Which solvable potential comes closest to an algebraic well?

In the continuum in three dimensions, H = −∇² + V(r) (ħ = 1, mass ½), with V(r) = −100/(1 + r)⁴. With n radial nodes, bound the levels (n = 0, ℓ = 0), (n = 0, ℓ = 1) and (n = 1, ℓ = 0) by pointwise comparison with solvable potentials. Errors, in brackets, are relative to the binding energy.

Bounds are rounded outwards (lower ones down, upper ones up). Errors and the gap come from the printed numbers.

Let U be V plus the centrifugal term. If U − W ≥ c everywhere, min–max puts each level above c plus W's level, and U − W ≤ c puts it below. Each c is proved in interval arithmetic, for rounded parameters. Only some of the forms tried are listed. On each side the last is the best, leaving aside any that barely improves on a simpler one. Errors are measured from the middle of the node count's interval.

For n = 0, ℓ = 0, U = −100/(1 + r)⁴, and a validated node count gives −19.06 < E < −19.05.
- The Coulomb form, W = s(s − 1)/r² − b/r, has the level −b²/(2n + 2s)². With s = 1 and b = 8.1: W = −8.1/r and U − W ≥ −8.57, tightest at r ≈ 0.25. Adding −(8.1/2)² ≈ −16.40 gives E ≥ −25.0 (31%).
- The Pöschl–Teller form, W = α²s(s − 1)/sinh²(αr) − α²b(b + 1) sech²(αr), has the level −α²(b − s − 2n)² if b > s + 2n. With α = 3.3, s = 0.9 and b = 1.75: W = −0.9801/sinh²(3.3r) − 52.408125 sech²(3.3r) and U − W ≥ −12.71, tightest at r ≈ 0.11 and 0.42. Adding −(3.3·0.85)² ≈ −7.87 gives E ≥ −20.6 (8.1%).
- From below, the search found no gain from moving s away from 1 in the Coulomb form.
- Pöschl–Teller, with α = 2.4, s = 1 and b = 2.67: W = −56.441664 sech²(2.4r) and U − W ≤ 0, tightest at r ≈ 0.31 and ∞. Adding −(2.4·1.67)² ≈ −16.06 gives E ≤ −16.0 (16%).
- Kratzer, with s = 1.58 and b = 16: W = 0.9164/r² − 16/r and U − W ≤ 9.05, tightest at r ≈ 0.17 and 0.77. Adding −(16/3.16)² ≈ −25.64 gives E ≤ −16.5 (13%).
- The trigonometric Rosen–Morse form, W = s(s − 1)α²/sin²(αr) − bα cot(αr), has the level −b²/(2n + 2s)² + α²(n + s)² inside a wall at π/α. With α = 2, s = 1.35 and b = 10.8: W = 1.89/sin²(2r) − 21.6 cot(2r) and U − W ≤ −8.53, tightest at r ≈ 0.12 and 0.48. Adding 2.7² − (10.8/2.7)² ≈ −8.71 gives E ≤ −17.2 (9.7%).
The gap is 18%. This is how far the two best curves lie from U:
r | 0.086 | 0.19 | 0.34 | 0.56 | 0.85
probability inside r | 2% | 16% | 50% | 85% | 98%
Pöschl–Teller, below | 1.07 | 1.24 | 0.38 | 0.88 | 4.95
trigonometric Rosen–Morse, above | 3.54 | 0.99 | 0.56 | 0.23 | 4.74

For n = 0, ℓ = 1, U = −100/(1 + r)⁴ + 2/r², and a validated node count gives −3.696 < E < −3.695.
- Pöschl–Teller, with α = 1.9, s = 1.65 and b = 2.38: W = 3.871725/sinh²(1.9r) − 29.040284 sech²(1.9r) and U − W ≥ −2.195, tightest at r ≈ 0.32 and 0.88. Adding −(1.9·0.73)² ≈ −1.924 gives E ≥ −4.12 (11%).
- Pöschl–Teller, with α = 1.7, s = 2 and b = 2.95: W = 5.78/sinh²(1.7r) − 33.675725 sech²(1.7r) and U − W ≤ 0.056, tightest at r ≈ 0.63 and 7.2. Adding −(1.7·0.95)² ≈ −2.608 gives E ≤ −2.55 (31%).
- Kratzer, with s = 2.3 and b = 16.5: W = 2.99/r² − 16.5/r and U − W ≤ 9.582, tightest at r ≈ 0.19 and 0.72. Adding −(16.5/4.6)² ≈ −12.866 gives E ≤ −3.28 (11%).
- The Eckart form, W = s(s − 1)α²/sinh²(αr) − bα coth(αr), has the level −b²/(2n + 2s)² − α²(n + s)² if b > 2α(n + s)². With α = 0.96, s = 2.47 and b = 21.1: W = 3.34623744/sinh²(0.96r) − 20.256 coth(0.96r) and U − W ≤ 20.29, tightest at r ≈ 0.84. Adding −(21.1/4.94)² − 2.3712² ≈ −23.866 gives E ≤ −3.57 (3.4%).

For n = 1, ℓ = 0, U = −100/(1 + r)⁴, and a validated node count gives −1.922 < E < −1.921.
- Pöschl–Teller, with α = 2, s = 0.82 and b = 3.21: W = −0.5904/sinh²(2r) − 54.0564 sech²(2r) and U − W ≥ −2.528, tightest at r ≈ 0.12 and 1.1. Adding −(2·0.39)² ≈ −0.608 gives E ≥ −3.14 (63%).
- Kratzer, with s = 1.37 and b = 12.4: W = 0.5069/r² − 12.4/r and U − W ≤ 5.72, tightest at r ≈ 1.1. Adding −(12.4/4.74)² ≈ −6.844 gives E ≤ −1.12 (42%).
- Eckart, with α = 0.76, s = 1.57 and b = 16.3: W = 0.51689424/sinh²(0.76r) − 12.388 coth(0.76r) and U − W ≤ 12.417, tightest at r ≈ 0.16, 1.3 and ∞. Adding −(16.3/5.14)² − 1.9532² ≈ −13.872 gives E ≤ −1.45 (25%).

By these comparisons, the step from (n = 0, ℓ = 1) up to (n = 1, ℓ = 0) is between 0.4 and 2.7, which proves their order.